Lower bounds from smaller clusters, for charges (+1, −3, +4, −2) of masses (1.5, 1.5, 1, 1) in a plane

Four point charges move in a continuous plane, with H = Σ pᵢ²/2mᵢ + Σᵢ<ⱼ qᵢqⱼ/rᵢⱼ and ħ = 1. Particles 1 to 4 have charges +1, −3, +4, −2 and masses 1.5, 1.5, 1, 1. E is the bottom of the spectrum, at zero total momentum. Labels such as 12 name groups of particles. Bound E by splitting H.

Bounds are rounded outwards (lower ones down, upper ones up), with each ν in the sums over pairs rounded down. Gaps, and percentages of them, come from the printed numbers.

If H is split into pieces, E is at least the sum of their ground energies. An attraction −g/r with kinetic energy νk²/2, where the momentum k is conjugate to the separation, has the ground energy −2g²/ν. An isolated pair has ν = 1/mᵢ + 1/mⱼ:
attracting pairs | g | ν | energy alone
12 | 3 | 4/3 | −13.5
14 | 2 | 5/3 | −4.8
23 | 12 | 5/3 | −172.8
34 | 8 | 2 | −64

Drop the repulsions (13, 24) and divide each particle's kinetic energy equally among its attractions. Rounded down, the pairs get ν₁₂ = 2/3; ν₁₄ = ν₂₃ = 5/6; ν₃₄ = 1, so E ≥ −2[9/(2/3) + 4/(5/6) + 144/(5/6) + 64/1] = −510.20. Better, particle 1 gives 0.6 to 12 and 0.4 to 14; 2 gives all to 23; 3 gives 0.93 to 23 and 0.07 to 34; 4 gives all to 34. Then ν₁₂ = 0.4; ν₁₄ = 4/15; ν₂₃ = 1.596; ν₃₄ = 1.07, and E ≥ −2[9/0.4 + 4/(4/15) + 144/1.596 + 64/1.07] ≥ −375.08.

At zero total momentum p₁ can be eliminated, and any combination Σcₙpₙ with cⱼ − cᵢ = 1 (and c₁ = 0) is conjugate to the separation of i and j. A semidefinite program picks
k₁₂ = p₂ + 0.89p₃ + 0.77p₄, ν₁₂ = 0.766
k₁₄ = 0.65p₂ + 0.68p₃ + p₄, ν₁₄ = 0.557
k₂₃ = −0.41p₂ + 0.59p₃ + 0.15p₄, ν₂₃ = 1.588
k₃₄ = −0.19p₂ − 0.38p₃ + 0.62p₄, ν₃₄ = 1.609
To three decimals, Σνk² is 1.326p₂² + 1.649p₃² + 1.665p₄² + 1.32p₂·p₃ + 1.329p₂·p₄ + 1.33p₃·p₄, and twice the kinetic energy is 1.333p₂² + 1.667p₃² + 1.667p₄² + 1.333p₂·p₃ + 1.333p₂·p₄ + 1.333p₃·p₄. Unrounded, the latter minus the former is positive semidefinite. So E ≥ −2[9/0.766 + 4/0.557 + 144/1.588 + 64/1.609] ≥ −298.78.

A triple can also keep part of a repulsion. Each takes a positive part of the kinetic form, which fixes its three ν (rounded here, with their shares of the isolated values; the rest of each is spent in triples that lack that pair). Its energy is at least inf (hφ)/φ for its Hamiltonian h and any φ > 0 (Barta). Here log φ is a polynomial of 255 terms in compactified distances, and Bernstein expansions verify the infimum. With optimized shares:
123: potential −3/r₁₂ − 3.12/r₂₃ + 3.04/r₁₃, with ν₁₂ = 0.6963 (52%), ν₂₃ = 0.4360 (26%), ν₁₃ = 0.3459 (21%). Its pair 23 alone would have −44.65, and the triple is above −45.109.
234: potential −8.88/r₂₃ − 7.28/r₃₄ + 6/r₂₄, with ν₂₃ = 1.231 (74%), ν₃₄ = 1.661 (83%), ν₂₄ = 1.087 (65%). Its pair 23 alone would have −128.1, and the triple is above −136.564.
134: potential −2/r₁₄ − 0.72/r₃₄ + 0.96/r₁₃, with ν₁₄ = 1.1539 (69%), ν₃₄ = 0.3065 (15%), ν₁₃ = 0.3555 (21%). Its pair 14 alone would have −6.933, and the triple is above −7.299.
No attraction goes to 124. So E ≥ −45.109 − 136.564 − 7.299 ≥ −188.98.

From above, 200 correlated Gaussians give E ≤ −184.91, in ball arithmetic. Relative to that energy:
pieces | E ≥ | gap | seconds
pairs, equal shares | −510.20 | 176% | –
pairs, tuned shares | −375.08 | 103% | –
pairs, mixed momenta | −298.78 | 62% | 0.04
triples | −188.98 | 2.2% | 110
Thus −188.98 ≤ E ≤ −184.91, from the row for triples. Triples close 96% of the gap that pairs leave.

The rest is uncertified. The triples' own trial energies add up to −187.49, so up to about 37% of their gap comes from bounding them, and the rest from the splitting. With the repulsions dropped, the best triples would give about −290. In the Gaussian state the repulsion is 13.6 (13) and 41.0 (24), or 48% of the pairs' gap of 113.87. Each triple's mean in that state exceeds its bound. The last column is the loss, relative to |E|, of the best splitting without that triple and its copies.
triple | mean | excess, over all copies | loss without it
123 | −43.660 | 1.449 | 7.4%
234 | −134.994 | 1.570 | 36%
134 | −6.265 | 1.034 | 1.7%

The relaxations' optimal ⟨1/r⟩, beside the Gaussian state's:
pairs | coupling | pairs' optimum | triples' optimum | Gaussians
12 | −3 | 15.7 | 5.0 | 3.62
13 | +4 | dropped | 3.8 | 3.41
14 | −2 | 14.4 | 5.8 | 4.24
23 | −12 | 30.2 | 28 | 28.0
24 | +6 | dropped | 6.8 | 6.83
34 | −8 | 19.9 | 9.1 | 8.57